Lowest level of a quantum-well structure with 250 meV barriers

In this cross-section the outer rectangles reach to infinity. The inner columns are 6, 3 and 5 nm wide, and the inner rows, from the top, 4 and 4 nm high.

  1   [2]   3   [4]   5
  6   [7]  [8]  [9]  10
[11] [12]  13  [14]  15
 16   17   18   19   20

Brackets mark the well material, with V = 0 and effective mass m = 0.045. Elsewhere V = 250 meV and m = 0.08. Bound the lowest level E of −∇·c∇ + V in the plane, where c = (38.1/m) meV·nm², and its binding energy below the continuum of the quantum wells. Then bound the probabilities of some well-occupied rectangles.

Bounds, including those on the binding energy and probabilities, are rounded outwards (lower ones down, upper ones up). Gaps, binding energies and the probabilities' ranges come from the printed bounds.

In meV and nm, c = 846.7 in the well and 476.3 outside. Motion along any one column or row costs at least that line's one-dimensional lowest level ε.

line | well widths | ε ≥
column 1, 6, 11, 16 | 4 nm | 107.4
column 2, 7, 12, 17 | unbounded | 0
column 3, 8, 13, 18 | 4 nm | 107.4
column 4, 9, 14, 19 | unbounded | 0
column 5, 10, 15, 20 | no well | 250
row 1, 2, 3, 4, 5 | 6 nm and 5 nm | 68.1
row 6, 7, 8, 9, 10 | 14 nm | 23.4
row 11, 12, 13, 14, 15 | unbounded and 5 nm | 0
row 16, 17, 18, 19, 20 | no well | 250

The outermost lines put the continuum's edge between 68.1785 and 68.1786. With ε as the potential along the other axis, and the smaller c throughout, the adiabatic bound is E ≥ 38.5 by columns and 42.2 by rows. Hard walls around a 6 nm strip give E ≤ 846.7×π²/36 ≤ 232.2, too high to show binding.

Hersch's method gives each shared border its own number p, and adds p∫ψ² over that border to the energy on one side and −p∫ψ² on the other, which changes nothing in total. Each rectangle then separates into intervals with these Robin coefficients at their ends (c∂ψ/∂n + pψ = 0), and E is at least the lowest rectangle's level. The table gives each interval's two coefficients and its ground state, with rounded constants and coordinates measured within the rectangle, and adds up the exact levels, each rounded down.

rectangle | x ends: ground state | y ends: ground state | level ≥
1 | (open, −295): exp(0.619x) | (−15, open): exp(−0.0315y) | 250 − 182.8 − 0.5 = 66.7
2 | (295, 235): cos(0.279x − 0.89) | (−45, open): exp(−0.0531y) | 66.1 − 2.4 = 63.7
3 | (−235, −150): cosh(0.594(3−x) − 0.59) | (−90, open): exp(−0.189y) | 250 − 168.0 − 17.1 = 64.9
4 | (150, 295): cos(0.287x − 0.55) | (−70, open): exp(−0.0827y) | 69.7 − 5.8 = 63.9
5 | (−295, open): exp(−0.619x) | (−25, open): exp(−0.0525y) | 250 − 182.8 − 1.4 = 65.8
6 | (open, −250): exp(0.525x) | (−145, 15): cosh(0.340(4−y) + 0.093) | 250 − 131.3 − 55.0 = 63.7
7 | (250, 40): cos(0.201x − 0.97) | (80, 45): cos(0.187y − 0.47) | 34.1 + 29.4 = 63.5
8 | (−40, 55): cos(0.0528x + 0.73) | (195, 90): cos(0.270y − 0.71) | 2.3 + 61.8 = 64.1
9 | (−55, 305): sin(0.154(5−x) + 0.40) | (125, 70): cos(0.229y − 0.57) | 19.9 + 44.5 = 64.4
10 | (−305, open): exp(−0.640x) | (30, 25): cos(0.167y − 0.36) | 250 − 195.4 + 13.2 = 67.8
11 | (open, −145): exp(0.171x) | (290, 145): cos(0.325y − 0.81) | −24.9 + 89.1 = 64.2
12 | (145, 160): cos(0.225x − 0.65) | (315, −80): sin(0.157y + 0.40) | 42.8 + 21.0 = 63.8
13 | (−160, −105): cosh(0.469(3−x) − 0.51) | (190, −195): cosh(0.410y + 2.2) | 250 − 105.0 − 80.1 = 64.9
14 | (105, 310): cos(0.272x − 0.43) | (330, −125): sin(0.0475y + 0.12) | 62.6 + 1.9 = 64.5
15 | (−310, open): exp(−0.651x) | (220, −30): sin(0.213y + 0.43) | 250 − 201.8 + 21.5 = 69.7
16 | (open, −60): exp(0.126x) | (open, −290): exp(0.609y) | 250 − 7.6 − 176.6 = 65.8
17 | (60, 160): cos(0.239x − 0.48) | (open, −315): exp(0.661y) | 250 + 27.2 − 208.4 = 68.8
18 | (−160, −110): cosh(0.473(3−x) − 0.53) | (open, −190): exp(0.399y) | 250 − 106.8 − 75.9 = 67.3
19 | (110, 200): cos(0.313x − 0.64) | (open, −330): exp(0.693y) | 250 + 46.6 − 228.7 = 67.9
20 | (−200, open): exp(−0.420x) | (open, −220): exp(0.462y) | 250 − 84.0 − 101.7 = 64.3

Hence E ≥ 63.5, set by rectangle 7. Subdividing tightens this. Each row below uses the optimal p on its grid for the lower bound, and Rayleigh–Ritz with piecewise biquadratic functions for the upper one. Those end in exponential tails.

parts per inner side | per open side | numbers p | lower | upper | gap/binding | time
1 | 1 | 31 | 64.10 | 71.40 | 302% | 6 ms
2 | 2 | 142 | 65.37 | 66.34 | 40% | 20 ms
4 | 4 | 604 | 65.65 | 65.80 | 6.2% | 50 ms
8 | 8 | 2488 | 65.734 | 65.769 | 1.4% | 0.2 s
16 | 17 | 10676 | 65.7565 | 65.7647 | 0.34% | 1.2 s

It binds by 2.4138 to 2.4221 meV (the table divides by the first), where the adiabatic bound allows 26.0 and the certificate 4.7.

Add a potential ±v where the ground state has probability P. As a trial state it gives E(±v) ≤ E ± vP, so with E ≤ 65.7647, Hersch's lower bounds on E(+v) and E(−v) confine P.

place | v | E(+v) ≥ | E(−v) ≥ | proved range of P | best trial state
2 | 1 | 66.1115 | 65.3378 | 34.6% to 42.7% | 38.8%
7 | 2 | 66.0256 | 65.4289 | 13.0% to 16.8% | 14.9%
4 | 2 | 65.9283 | 65.5240 | 8.1% to 12.1% | 10.1%
12 | 5 | 66.0692 | 65.3611 | 6.0% to 8.1% | 7.0%
the barrier | 5 | 66.3862 | 65.0717 | 12.4% to 13.9% | 13.2%